Handy–Bessis bounds for the potential 3/r inside a hard wall at r = 3 (two dimensions, ℓ = 3)

A particle in two dimensions has H = ½p² + V(r) inside a hard wall at r = 3, with V = 3/r and ħ = m = 1. Its angular momentum is ℓ = 3. Bound the lowest level of this sector, E₀.

Bounds, including derived ones, are rounded outwards (lower ones down, upper ones up). Widths and widening factors come from the printed numbers.

The reduced radial function u obeys −0.5u″ + Uu = Eu, with U = 4.375r⁻² + 3r⁻¹, and vanishes at the origin like r^(7/2). The lowest state has no node, so μₜ = ∫rᵗ Gu dr, with G = r^(7/2), are the moments of a positive measure. For a test function Gh, (H − E)Gh = GR with
  R = −0.5h″ − 3.5r⁻¹h′ + (3r⁻¹ − E)h.
At E = E₀, ∫GRu dr = −σh(3), where σ = 0.5r^(7/2) |u′| at r = 3. Taking h = rᵗ gives
  −Eμₜ + 3μₜ₋₁ − 0.5t(t + 6)μₜ₋₂ + σ·3ᵗ = 0
With μ₀ = 1, in terms of E and μ₁,
  σ = −0.72 + 0.28E + 0.24Eμ₁
  μ₋₁ = 0.24 + 0.24E − 0.08Eμ₁

Their Hankel matrix must be positive, also when weighted by 3r⁻¹ − 1. Where that fails, some h has R > 0 and is not negative at a wall, which the integral above forbids at E₀. At E = 3.6,
  h = r⁴ + 1000r³ − 5000r² − 900r + 20630
  h′ = 4r³ + 3000r² − 10000r − 900
  h″ = 12r² + 6000r − 10000
  R = −3.6r⁴ − 3597r³ + 20980r² − 25260r − 36968 + 65040r⁻¹
R is positive for 0 < r < 3, with minimum 91 at r ≈ 2.07. As h > 0 too, the local energy E + R/h exceeds E, and E₀ > 3.6 (Barta).
At E = 3.787,
  h = r⁶ − 18r⁵ + 116.5r⁴ − 327r³ + 362.1r² − 150.46r + 229.982
  h′ = 6r⁵ − 90r⁴ + 466r³ − 981r² + 724.2r − 150.46
  h″ = 30r⁴ − 360r³ + 1398r² − 1962r + 724.2
  R = −3.787r⁶ + 71.166r⁵ − 531.1855r⁴ + 2082.849r³ − 4682.2727r² + 6070.59202r − 4219.121834 + 1216.556r⁻¹
R is positive for 0 < r < 3, with minimum 0.0081 at r ≈ 2.70. Also h > 0, so E₀ > 3.787.
At E = 3.83,
  h = r⁴ − 12r³ + 48.7r² − 72r + 20.703
  h′ = 4r³ − 36r² + 97.4r − 72
  h″ = 12r² − 72r + 97.4
  R = −3.83r⁴ + 48.96r³ − 242.521r² + 583.86r − 684.89249 + 314.109r⁻¹
R is positive for 0 < r < 3, with minimum 0.011 at r ≈ 2.62. Here h(3) = 0.003, and h changes sign at r ≈ 0.373 and just inside the wall. Kept only where h < 0, so that hR < 0, the test function is a trial state of energy below E, so E₀ < 3.83.
The table has the best bounds found as more moments are used, each with an exactly checked h. Diagonalization guides the search for E. The interval's width is relative to the first excitation energy in this sector, E₁ − E₀ ≈ 3.40.

moments up to | matrix size | E₀ | width | seconds
r² | 2 | ≥ 3.53 | — | 0.02
r⁴ | 3 | [3.67, 3.821] | 0.044 | 0.03
r⁶ | 4 | [3.7875, 3.795] | 0.0022 | 0.04
r⁸ | 5 | [3.78895, 3.78918] | 6.8×10⁻⁵ | 0.04
r¹⁰ | 6 | [3.7891209, 3.7891261] | 1.5×10⁻⁶ | 0.05
r¹² | 7 | [3.78912233, 3.78912243] | 2.9×10⁻⁸ | 0.06

With moments up to r⁴: leaving out the matrix weighted by 3r⁻¹ − 1 widens the interval to [3.63, 4.18], by a factor of 3.6.

Let E* be the lowest level for ℓ = 4. With test functions r^(9/2) h, and now μₜ = ∫rᵗ r^(9/2) u dr and σ = 0.5r^(9/2) |u′| at r = 3,
  R = −0.5h″ − 4.5r⁻¹h′ + (3r⁻¹ − E)h
  −Eμₜ + 3μₜ₋₁ − 0.5t(t + 8)μₜ₋₂ + σ·3ᵗ = 0
  σ = (−6 + 3E + 2Eμ₁)/9
  μ₋₁ = (6 + 6E − 2Eμ₁)/27
At E = 4.53,
  h = −r⁴ + 11r³ − 36r² + 20.9r + 45.305
  h′ = −4r³ + 33r² − 72r + 20.9
  h″ = −12r² + 66r − 72
  R = 4.53r⁴ − 52.83r³ + 220.08r² − 384.177r + 217.46835 + 41.865r⁻¹
R is positive for 0 < r < 3, with minimum 0.022 at r ≈ 2.12. Also h > 0, so E* > 4.53.
At E = 4.67,
  h = r⁴ − 10.73r³ + 39r² − 49.93r + 7.502
  h′ = 4r³ − 32.19r² + 78r − 49.93
  h″ = 12r² − 64.38r + 78
  R = −4.67r⁴ + 53.1091r³ − 238.32r² + 527.2181r − 574.82434 + 247.191r⁻¹
R is positive for 0 < r < 3, with minimum 0.0051 at r ≈ 2.51. Here h(3) = 0.002, and h changes sign at r ≈ 0.172 and just inside the wall, so E* < 4.67.
Moments up to r¹² put E* in [4.65168780, 4.65168785], and E* − E₀ in [0.86256537, 0.86256552].